Bottom of the lowest band, from local energies, in an orthorhombic lattice with space group Pcc2

A particle in the infinite continuum has H = −∇² + V, where

V = −0.6 C₁ + 0.5 C₂ − 0.6 C₃ − 0.4 C₄
C₁ = cos x
C₂ = cos y
C₃ = sin x sin y cos z
C₄ = sin 2x sin y sin z

The coordinates are the phases bᵢ·r of the cell's reciprocal basis, so ∇² = ∂x² + 1.5∂y² + 2∂z², with energies in units of ħ²b₁²/2m. Reciprocal vectors G = (h, j, l) have integer entries, and |G|² = h² + 1.5j² + 2l². Bound the least energy E₀, which is measured from V's mean.

Bounds are rounded outwards (lower ones down, upper ones up). Percentages come from the printed numbers.

Term by term V ≥ −(0.6×1 + 0.5×1 + 0.6×1 + 0.4×1) = −2.1, and subdividing the cell proves V ≥ v = −1.21. To improve on E₀ ≥ −1.21, write H = (∇ + ∇S)†·(∇ + ∇S) + ε, with S real and periodic. Here ε = V + ∇²S − |∇S|² is the local energy of exp(−S). The first term is nonnegative and annihilates exp(−S), so min ε ≤ E₀ ≤ max ε (Barta).

Build S from C₁, C₂, C₃ and C₄. Each symmetrized wave C below has −∇²C = tC, so its coefficient in ∇Cᵢ·∇Cⱼ is that in CᵢCⱼ times (tᵢ + tⱼ − t)/2.

wave | t | size at most
C₁ | 1 | 1
C₂ | 1.5 | 1
C₃ | 4.5 | 1
C₄ | 7.5 | 1
C₅ = cos x cos y | 2.5 | 1
C₆ = cos 2x | 4 | 1
C₇ = sin x sin y sin z | 4.5 | 1
C₈ = cos 2y | 6 | 1
C₉ = sin 2x sin y cos z | 7.5 | 1
C₁₀ = cos 2z | 8 | 1
C₁₁ = sin x sin 2y cos z | 9 | 1
C₁₂ = cos x sin 2z | 9 | 1
C₁₃ = cos 2x cos 2y | 10 | 1
C₁₄ = sin 2x sin 2y sin z | 12 | 1
C₁₅ = cos 2x cos 2z | 12 | 1
C₁₆ = sin 3x sin y sin z | 12.5 | 1
C₁₇ = cos 2y cos 2z | 14 | 1
C₁₈ = cos x cos 2y sin 2z | 15 | 1
C₁₉ = cos 4x | 16 | 1
C₂₀ = cos 3x sin 2z | 17 | 1
C₂₁ = cos 2x cos 2y cos 2z | 18 | 1
C₂₂ = cos 4x cos 2y | 22 | 1
C₂₃ = cos 3x cos 2y sin 2z | 23 | 1
C₂₄ = cos 4x cos 2z | 24 | 1
C₂₅ = cos 4x cos 2y cos 2z | 30 | 1

C₁² = 1/2 + (1/2) C₆, so |∇C₁|² = 1/2 − (1/2) C₆
C₁C₂ = C₅, so ∇C₁·∇C₂ = 0
C₁C₃ = (1/2) C₉, so ∇C₁·∇C₃ = −(1/2) C₉
C₁C₄ = (1/2) C₇ + (1/2) C₁₆, so ∇C₁·∇C₄ = C₇ − C₁₆
C₂² = 1/2 + (1/2) C₈, so |∇C₂|² = 3/4 − (3/4) C₈
C₂C₃ = (1/2) C₁₁, so ∇C₂·∇C₃ = −(3/4) C₁₁
C₂C₄ = (1/2) C₁₄, so ∇C₂·∇C₄ = −(3/4) C₁₄
C₃² = 1/8 − (1/8) C₆ − (1/8) C₈ + (1/8) C₁₀ + (1/8) C₁₃ − (1/8) C₁₅ − (1/8) C₁₇ + (1/8) C₂₁, so |∇C₃|² = 9/16 − (5/16) C₆ − (3/16) C₈ + (1/16) C₁₀ − (1/16) C₁₃ + (3/16) C₁₅ + (5/16) C₁₇ − (9/16) C₂₁
C₃C₄ = (1/8) C₁₂ − (1/8) C₁₈ − (1/8) C₂₀ + (1/8) C₂₃, so ∇C₃·∇C₄ = (3/16) C₁₂ + (3/16) C₁₈ + (5/16) C₂₀ − (11/16) C₂₃
C₄² = 1/8 − (1/8) C₈ − (1/8) C₁₀ + (1/8) C₁₇ − (1/8) C₁₉ + (1/8) C₂₂ + (1/8) C₂₄ − (1/8) C₂₅, so |∇C₄|² = 15/16 − (9/16) C₈ − (7/16) C₁₀ + (1/16) C₁₇ + (1/16) C₁₉ − (7/16) C₂₂ − (9/16) C₂₄ + (15/16) C₂₅

For S = s₁C₁ + s₂C₂ + s₃C₃ + s₄C₄, ε has mean −0.5 s₁² − 0.75 s₂² − 0.5625 s₃² − 0.9375 s₄², and its terms include C₁ times −0.6 − s₁, C₂ times 0.5 − 1.5 s₂, C₃ times −0.6 − 4.5 s₃ and C₄ times −0.4 − 7.5 s₄.

The coefficients −0.6, 1/3, −2/15 and −4/75 would make ∇²S cancel V. Tuned for a term-by-term estimate, S = −0.33 C₁ + 0.33 C₂ − 0.13 C₃ − 0.053 C₄ gives
ε = −0.1482646875 − 0.27 C₁ + 0.005 C₂ − 0.015 C₃ − 0.0025 C₄ + 0.05973125 C₆ − 0.03498 C₇ + 0.0864238125 C₈ + 0.0429 C₉ + 0.0001726875 C₁₀ − 0.06435 C₁₁ − 0.00258375 C₁₂ + 0.00105625 C₁₃ − 0.026235 C₁₄ − 0.00316875 C₁₅ + 0.03498 C₁₆ − 0.0054568125 C₁₇ − 0.00258375 C₁₈ − 0.0001755625 C₁₉ − 0.00430625 C₂₀ + 0.00950625 C₂₁ + 0.0012289375 C₂₂ + 0.00947375 C₂₃ + 0.0015800625 C₂₄ − 0.0026334375 C₂₅.
The waves add up to at most 0.6861 in size, so E₀ ≥ −0.835.

Tuned for the true minimum, S = −0.36 C₁ + 0.25 C₂ − 0.11 C₃ − 0.051 C₄ gives
ε = −0.1209196875 − 0.24 C₁ + 0.125 C₂ − 0.105 C₃ − 0.0175 C₄ + 0.06858125 C₆ − 0.03672 C₇ + 0.0506068125 C₈ + 0.0396 C₉ + 0.0003816875 C₁₀ − 0.04125 C₁₁ − 0.00210375 C₁₂ + 0.00075625 C₁₃ − 0.019125 C₁₄ − 0.00226875 C₁₅ + 0.03672 C₁₆ − 0.0039438125 C₁₇ − 0.00210375 C₁₈ − 0.0001625625 C₁₉ − 0.00350625 C₂₀ + 0.00680625 C₂₁ + 0.0011379375 C₂₂ + 0.00771375 C₂₃ + 0.0014630625 C₂₄ − 0.0024384375 C₂₅.
Subdivision proves −0.406 ≤ ε ≤ 0.37 everywhere.

Since min ε is concave in S, it can be maximized numerically, and then proved by subdivision. The listed waves join S in order of their terms' sizes in the last ε above. The shortfall is measured from the upper end of −0.2489 ≤ E₀ ≤ −0.2488, which Ritz's method and a Schur complement give in 401 fully symmetric functions (the ground state is positive, so it has that symmetry).

waves in S | rounded coefficients of C₁, C₂, C₃, C₄ | E₀ ≥ | relative shortfall | time
C₁, C₂, C₃ and C₄ | −0.37, 0.25, −0.11, −0.052 | −0.405 | 63% | 92 ms
+ C₆, C₈ | −0.50, 0.31, −0.13, −0.045 | −0.335 | 35% | 0.4 s
+ C₇, C₉, C₁₁ | −0.49, 0.31, −0.13, −0.045 | −0.301 | 21% | 0.3 s
+ C₁₄, C₁₆, C₁₇, C₂₁, C₂₃ | −0.51, 0.31, −0.13, −0.049 | −0.284 | 14% | 0.8 s
+ C₅, C₁₀, C₁₂, C₁₃, C₁₅, C₁₈, C₁₉, C₂₀, C₂₂, C₂₄, C₂₅ | −0.51, 0.31, −0.13, −0.050 | −0.274 | 10% | 0.7 s

Add one wave to C₁, C₂, C₃ and C₄ and optimize again, for six of the 21 others. C₆ with a rounded coefficient of 0.034 gives E₀ ≥ −0.373 (removing 20% of the shortfall), C₇ with −0.017 gives −0.378 (17%), C₈ with 0.010 gives −0.375 (19%) and C₁₆ with 0.0042 gives −0.378 (17%). C₉ and C₁₁ each remove little or nothing.

Second-order perturbation theory gives −0.6²×(1/2)/1 − 0.5²×(1/2)/1.5 − 0.6²×(1/8)/4.5 − 0.4²×(1/8)/7.5 ≈ −0.2760, which is provably too low, by about 11% of |E₀|.